Casimir inequalities for the spin-(½, 1, ½) Heisenberg diamond chain

Each cell n ∈ ℤ has spins aₙ, bₙ and cₙ of lengths ½, 1 and ½ (ħ = 1), and

H = Σₙ [aₙ·bₙ + aₙ·cₙ + bₙ·aₙ₊₁ + cₙ·aₙ₊₁ + bₙ·cₙ].

Bound the ground-state energy per cell, e, in exact rationals by adding angular momenta.

Bounds and percentage ranges are rounded outwards (lower ends down, upper ends up). The gap and percentages come from the printed bounds.

Averaged over n, let x = ⟨aₙ·bₙ + bₙ·aₙ₊₁⟩/2, y = ⟨aₙ·cₙ + cₙ·aₙ₊₁⟩/2 and z = ⟨bₙ·cₙ⟩, so that e = 2x + 2y + z. A block here is two groups of spins, with one coupling inside each and one between them. The pairs in a group of total length A add up to [A(A + 1) − Σs(s + 1)]/2, and groups of lengths A ≥ B have a scalar product in [−B(A + 1), AB]. A block's lowest level, averaged over its images under the lattice's symmetries, is a linear inequality on the means, and a linear program combines these.

Single bonds give x ≥ −1, y ≥ −3/4 and z ≥ −1, so e ≥ −2 − 3/2 − 1 = −9/2 = −4.5.

Blocks of three spins:
- a₂·(b₁ + b₂) ≥ −½×(2 + 1), so x ≥ −3/4 (the last optimum had −1).
- With a₁ + c₁ of length 0 or 1, b₁·(a₁ + c₁) + 2 a₁·c₁ is at least 0 − 3/2 = −3/2 or −2 + 1/2 = −3/2, so x + 2y + z ≥ −3/2 (was −7/2).
Then e = x + (x + 2y + z) ≥ −3/4 − 3/2 = −9/4 = −2.25. An optimal point is x = −3/4, y = 1/12, z = −11/12.

Blocks of four spins:
- With b₁ + c₁ of length ½ or 3/2, (a₁ + a₂)·(b₁ + c₁) + b₁·c₁ is at least −1 − 1 = −2 or −5/2 + 1/2 = −2, so 2x + 2y + z ≥ −2 (was −9/4).
Then e = (2x + 2y + z) ≥ −2. An optimal point is x = −3/4, y = 1/4, z = −1. Such blocks of five or six gain nothing in x, y and z alone.

All two-group blocks of up to six among seven consecutive spins (ordered a₁, b₁, c₁, a₂, …), with 13 unknowns, stay at −2.

From above, take products of blocks in which two groups at full length are coupled to their least total spin. The projection theorem gives the moments, and a bond between blocks has their product. Periods of 1, 2 and 3 cells were searched.
- Single spins, repeated every cell: point a₁, c₁ up and b₁ down. Then x = −1/2, y = 1/4 and z = −1/2, so e ≤ −1.
- Pairs, repeated every cell: couple b₁ with c₁ to total spin ½, pointing down, so that ⟨b₁·c₁⟩ = −1, ⟨bᶻ₁⟩ = −2/3 and ⟨cᶻ₁⟩ = 1/6; point a₁ up. Then x = −1/3, y = 1/12 and z = −1, so e ≤ −3/2 = −1.5.
- Up to five spins, repeated every cell: couple a₁ + c₁ (spin 1) with b₁ to a singlet, so that, for example, ⟨a₁·b₁⟩ = −1. Then x = (−1 + 0)/2 = −1/2, y = (0 + 1/4)/2 = 1/8 and z = −1, so e ≤ −7/4 = −1.75.

Numerically, weighted clusters of 11 spins certify e ≥ −1.913 (0.6 s for the best cluster tried), and a matrix-product state of bond dimension 32 certifies e ≤ −1.886 (1 s). The gap between the rational bounds −2 and −7/4 is 0.250, about 13% of |e| ≈ 1.886. By the numerical bounds, the rational lower bound's own error is 34 to 46% of that gap.

The matrix-product state has x = −0.591, y = 0.148 and z = −1.000 (uncertified).

With coupling J on the z bonds, e = 2x + 2y + Jz. Other blocks then matter too:
- a₂·(b₁ + c₁ + b₂ + c₂) ≥ −½×(3 + 1), so x + y ≥ −1.

J | optimal x, y, z | e ≥
0 to 1 | −1/2, −1/2, 0 | −2
1 to 4 | −5/8, 1/8, −1 | −1 − J